Contact wells on a network of wires

(a) A network has the vertices A, B, C, wires of lengths AB = 1 and BC = 2, and two infinite leads at B and one infinite lead at C. A continuous ψ on it has the energy ∫ψ′² − Σgᵢψ(i)², with g = (−1, 3, 1) at the vertices. Enclose the lowest energy E₀.
(b) As in (a), with g = (−1, 3, 3/2).
(c) As in (a), with g = (−1, 3, 2).

Bounds are rounded outwards (lower ones down, upper ones up). Gaps and percentages come from the rounded numbers as printed.

(a) At fixed values v on the wells, the least ∫(ψ′² + κ²ψ²) is κv·Mv. A stretch of length L adds coth κL to M's diagonal at both ends and −1/sinh κL between them, and a half-line adds 1. So E₀ ≥ −κ² exactly when κM − diag g ≥ 0, and as no off-diagonal entry is positive it is enough that κ(Mv)ᵢ ≥ gᵢvᵢ for one positive v. Rational e^κ makes M rational.

κ = ln 3 gives (coth, 1/sinh) = (5/4, 3/4) for L = 1 and (41/40, 9/40) for L = 2. With v = (1, 1, 1),
  (1/2) ln 3 ≥ −1, as (Mv)₁ = 5/4 − 3/4 = 1/2
  (33/10) ln 3 ≥ 3, as (Mv)₂ = −3/4 + 171/40 − 9/40 = 33/10
  (9/5) ln 3 ≥ 1, as (Mv)₃ = −9/40 + 81/40 = 9/5
so E₀ ≥ −ln²3 > −1.207.

κ = ln(11/5) gives (coth, 1/sinh) = (73/48, 55/48) for L = 1 and (7633/7008, 3025/7008) for L = 2. With v = (3, 7, 4),
  −(83/24) ln(11/5) ≥ −3, as (Mv)₁ = 73/16 − 385/48 = −83/24
  (189959/7008) ln(11/5) ≥ 21, as (Mv)₂ = −55/16 + 75383/2336 − 3025/1752 = 189959/7008
  (12463/2336) ln(11/5) ≥ 4, as (Mv)₃ = −21175/7008 + 14641/1752 = 12463/2336
so E₀ ≥ −ln²(11/5) > −0.622.

κ = ln 2 gives (coth, 1/sinh) = (5/3, 4/3) for L = 1 and (17/15, 8/15) for L = 2. Then v = (1, 2, 1) has Mv = (−1, 116/15, 16/15), and κv·Mv = (−1 + 232/15 + 16/15) ln 2 < −1 + 12 + 1 = Σgv². So E₀ ≤ −ln²2 < −0.480.

So −0.622 ≤ E₀ ≤ −0.480, a gap of 24% of |E₀|. Numerically (uncertified) E₀ ≈ −0.5917. On the same scale the lower bounds −1.207 and −0.622 miss it by 104% and 5.1%, and the upper by 19%.

(b) κ = ln 3 gives (coth, 1/sinh) = (5/4, 3/4) for L = 1 and (41/40, 9/40) for L = 2. With v = (1, 1, 1),
  (1/2) ln 3 ≥ −1, as (Mv)₁ = 5/4 − 3/4 = 1/2
  (33/10) ln 3 ≥ 3, as (Mv)₂ = −3/4 + 171/40 − 9/40 = 33/10
  (9/5) ln 3 ≥ 3/2, as (Mv)₃ = −9/40 + 81/40 = 9/5
so E₀ ≥ −ln²3 > −1.207.

κ = ln(7/3) gives (coth, 1/sinh) = (29/20, 21/20) for L = 1 and (1241/1160, 441/1160) for L = 2. With v = (2, 5, 7),
  −(47/20) ln(7/3) ≥ −2, as (Mv)₁ = 29/10 − 21/4 = −47/20
  (5173/290) ln(7/3) ≥ 15, as (Mv)₂ = −21/10 + 5243/232 − 3087/1160 = 5173/290
  (7301/580) ln(7/3) ≥ 21/2, as (Mv)₃ = −441/232 + 16807/1160 = 7301/580
so E₀ ≥ −ln²(7/3) > −0.718.

κ = ln(9/4) gives (coth, 1/sinh) = (97/65, 72/65) for L = 1 and (6817/6305, 2592/6305) for L = 2. Then v = (1, 2, 2) has Mv = (−47/65, 45504/6305, 324/97), and κv·Mv = (−47/65 + 91008/6305 + 648/97) ln(9/4) < −1 + 12 + 6 = Σgv². So E₀ ≤ −ln²(9/4) < −0.657.

So −0.718 ≤ E₀ ≤ −0.657, a gap of 8.7% of |E₀|. Numerically (uncertified) E₀ ≈ −0.7033. On the same scale the lower bounds −1.207 and −0.718 miss it by 72% and 2.1%, and the upper by 6.6%.

(c) κ = ln(7/2) gives (coth, 1/sinh) = (53/45, 28/45) for L = 1 and (2417/2385, 392/2385) for L = 2. With v = (1, 1, 1),
  (5/9) ln(7/2) ≥ −1, as (Mv)₁ = 53/45 − 28/45 = 5/9
  (1624/477) ln(7/2) ≥ 3, as (Mv)₂ = −28/45 + 3332/795 − 392/2385 = 1624/477
  (98/53) ln(7/2) ≥ 2, as (Mv)₃ = −392/2385 + 4802/2385 = 98/53
so E₀ ≥ −ln²(7/2) > −1.570.

κ = ln 3 gives (coth, 1/sinh) = (5/4, 3/4) for L = 1 and (41/40, 9/40) for L = 2. With v = (1, 1, 2),
  (1/2) ln 3 ≥ −1, as (Mv)₁ = 5/4 − 3/4 = 1/2
  (123/40) ln 3 ≥ 3, as (Mv)₂ = −3/4 + 171/40 − 9/20 = 123/40
  (153/40) ln 3 ≥ 4, as (Mv)₃ = −9/40 + 81/20 = 153/40
so E₀ ≥ −ln²3 > −1.207.

κ = ln(11/4) gives (coth, 1/sinh) = (137/105, 88/105) for L = 1 and (14897/14385, 3872/14385) for L = 2. Then v = (1, 2, 7) has Mv = (−13/35, 85712/14385, 39446/2877), and κv·Mv = (−13/35 + 171424/14385 + 39446/411) ln(11/4) < −1 + 12 + 98 = Σgv². So E₀ ≤ −ln²(11/4) < −1.023.

So −1.207 ≤ E₀ ≤ −1.023, a gap of 18% of |E₀|. Numerically (uncertified) E₀ ≈ −1.0317. On the same scale the lower bounds −1.570 and −1.207 miss it by 52% and 17%, and the upper by 0.84%.